How much frustration a ferromagnet on a five-coordinated tetragonal net survives, J = (J₁, −1, −0.5)

Spins 1/2 sit on an infinite five-coordinated tetragonal net. Its 3D cell has eight sites (A1 to A8), and A6(0,−1,0) is A6 shifted by (0,−1,0) cells. Each cell's 20 bonds form three symmetry classes:
class 1, J₁ > 0: A1–A4, A2–A3, A5–A6(0,−1,0), A7–A8(0,0,1) (making dimers)
class 2, J₂ = −1: A1–A8, A1–A8(0,1,0), A2–A6, A2–A6(0,0,−1), A3–A5, A3–A5(1,1,−1), A4–A7, A4–A7(−1,0,0) (making chains)
class 3, J₃ = −0.5: A1–A2, A1–A3(0,1,0), A2–A4(0,0,−1), A3–A4(1,0,−1), A5–A7(−1,−1,0), A5–A8, A6–A7, A6–A8 (making chains)
H = Σ J Sᵢ·Sⱼ counts each bond once, with ħ = 1. Bound J₁*, the largest J₁ at which the fully polarized state is a ground state.

Bounds are rounded outwards (lower ones down, upper ones up), and a tiny safety margin can shift even round values. Gaps and percentages come from the printed bounds.

Let p₁, p₂, p₃ average the singlet projector Π = 1/4 − S·S by class. A cell's energy exceeds the polarized state's by −4J₁p₁ + 8p₂ + 4p₃. Three spins obey aΠ₁₂ + bΠ₂₃ ≥ Π₁₃/(1/a + 1/b) for a, b > 0, like conductances in series. The path A1–A8(0,1,0)–A5(0,1,0)–A7(−1,0,0)–A4 spans a class-1 bond. Sharing each ferromagnetic coupling among that path's symmetry copies gives 1 to each of its two class-2 bonds and 1/2 to each of its two class-3 bonds. So J₁* ≥ 1/(2 × 1 + 2 × 2) = 1/6.

To test a magnon, tilt the spins by small angles proportional to u = 0, 1, 0, 1, 0, 1, 1, 0 on A1, A2, A3, A4, A5, A6, A7, A8 in every cell. A bond's Π is then proportional to (Δu)², and by class Σ(Δu)² is 4 × 1² = 4, 0 and 4 × 1² = 4. So J₁* ≤ (0.5 × 4)/4 = 1/2 = 0.5.

Each of these optimized states lies below the polarized one for J₁ over its entry, by interval arithmetic.
state | J₁* ≤
eight unentangled spins, repeated by (1,0,0) (0,1,0) (0,0,1), with p₁ = 0.50 | 0.501
one 16-site cluster, repeated by (1,1,−1) (1,0,0) (0,1,1), with p₁ = 0.65 | 0.437
one 16-site cluster joined by four 4-site gates, repeated by (1,1,−1) (1,0,0) (0,1,1), with p₁ = 0.65 | 0.422
A search for compact bound states of two, three or four magnons found none that beats one magnon.

Spread the coefficients of −4J₁p₁ + 8p₂ + 4p₃ over a cluster to make an operator W, perhaps with added terms whose weights cancel over equivalent places. If W ≥ 0, then summing its symmetry copies shows that no state lies below the polarized one, so J₁* ≥ J₁. Here are six of 50 clusters tried with tuned weights, each the best trade-off of bound and simplicity in its size range, except IV, picked as a weaker contrast:
I, a pentagon with two of its 13 neighbours: A1, A4, A7, A6, A8, A7(−1,0,0), A8(0,1,0)
II, a class-1 bond with four of its eight neighbours and two further sites: A1, A4, A2, A2(0,0,1), A3(0,1,0), A3(−1,0,1), A6, A5(0,1,0)
III, a pentagon with six of its 13 neighbours: A1, A2, A3, A5, A8, A6, A1(0,−1,0), A7(0,0,−1), A4(0,0,−1), A4(1,0,−1), A6(0,0,−1)
IV, a class-1 bond with four of its eight neighbours and six further sites: A1, A4, A2, A2(0,0,1), A3(0,1,0), A3(−1,0,1), A6, A5(0,1,0), A1(0,0,1), A4(0,0,−1), A1(−1,−1,1), A4(1,1,−1)
V, a pentagon with eight of its 13 neighbours: A1, A2, A3, A5, A8, A6, A1(0,−1,0), A7(0,0,−1), A4(0,0,−1), A4(1,0,−1), A6(0,0,−1), A5(1,1,−1), A3(−1,−1,1)
VI, a pentagon with nine of its 13 neighbours: A1, A2, A3, A5, A8, A6, A1(0,−1,0), A7(0,0,−1), A4(0,0,−1), A4(1,0,−1), A6(0,0,−1), A5(1,1,−1), A7(−1,−1,0), A3(−1,−1,1)
The table has the best J₁ at which a search by Newton's method certified each, to 0.001, with the number of free weights in brackets.
cluster | sites | equal weights | tuned weights | added pair terms | added four-site terms | gap relative to 0.422 | seconds
I | 7 | 0.124 | 0.166 (1) | 0.166 (3) | 0.166 (13) | 61% | 0.3
II | 8 | 0.224 | 0.234 (1) | none free | none free | 45% | 1
III | 11 | 0.256 | 0.267 (13) | 0.325 (44) | not run | 23% | 27
IV | 12 | 0.132 | 0.235 (2) | 0.244 (3) | not run | 42% | 4
V | 13 | 0.263 | 0.271 (16) | 0.340 (59) | not run | 19% | 35
VI | 14 | 0.246 | 0.271 (17) | 0.341 (66)* | not run | 19% | 57
A * after a bound marks a search that stopped early.

At J₁ = 0.26, number the sites of III from 1 to 11 and share out these weights evenly:
Π, class 1, total −1.04: −0.44 over 2–3; −0.6 over 5–8
Π, class 2, total 8: 1 over 1–5; 1.4 over 2–6; 1 over 2–11; 0.9 over 3–4; 1 over 5–7; 1.1 over 8–9; 1.6 over 8–10
Π, class 3, total 4: 0.6 over 1–2; 0.7 over 2–9; 0.3 over 3–7; 0.7 over 3–10; 0.6 over 4–5; 0.7 over 5–6; 0.4 over 8–11
Interval Cholesky factorization proves W ≥ 0.015 outside the polarized multiplet, where it vanishes, so J₁* ≥ 0.26. The table's 0.267 comes from a separate certificate at that J₁, with the weights tuned to seven decimals.

The best lower bound is the table's entry for VI with added pair terms, whose certificate isn't printed. So 0.341 ≤ J₁* ≤ 0.422. Cluster VI closes 68% of the distance from 1/6 to 0.422. The softest single magnon found would put the threshold at 0.500, which the state of one 16-site cluster joined by four 4-site gates proves too high by at least 0.078.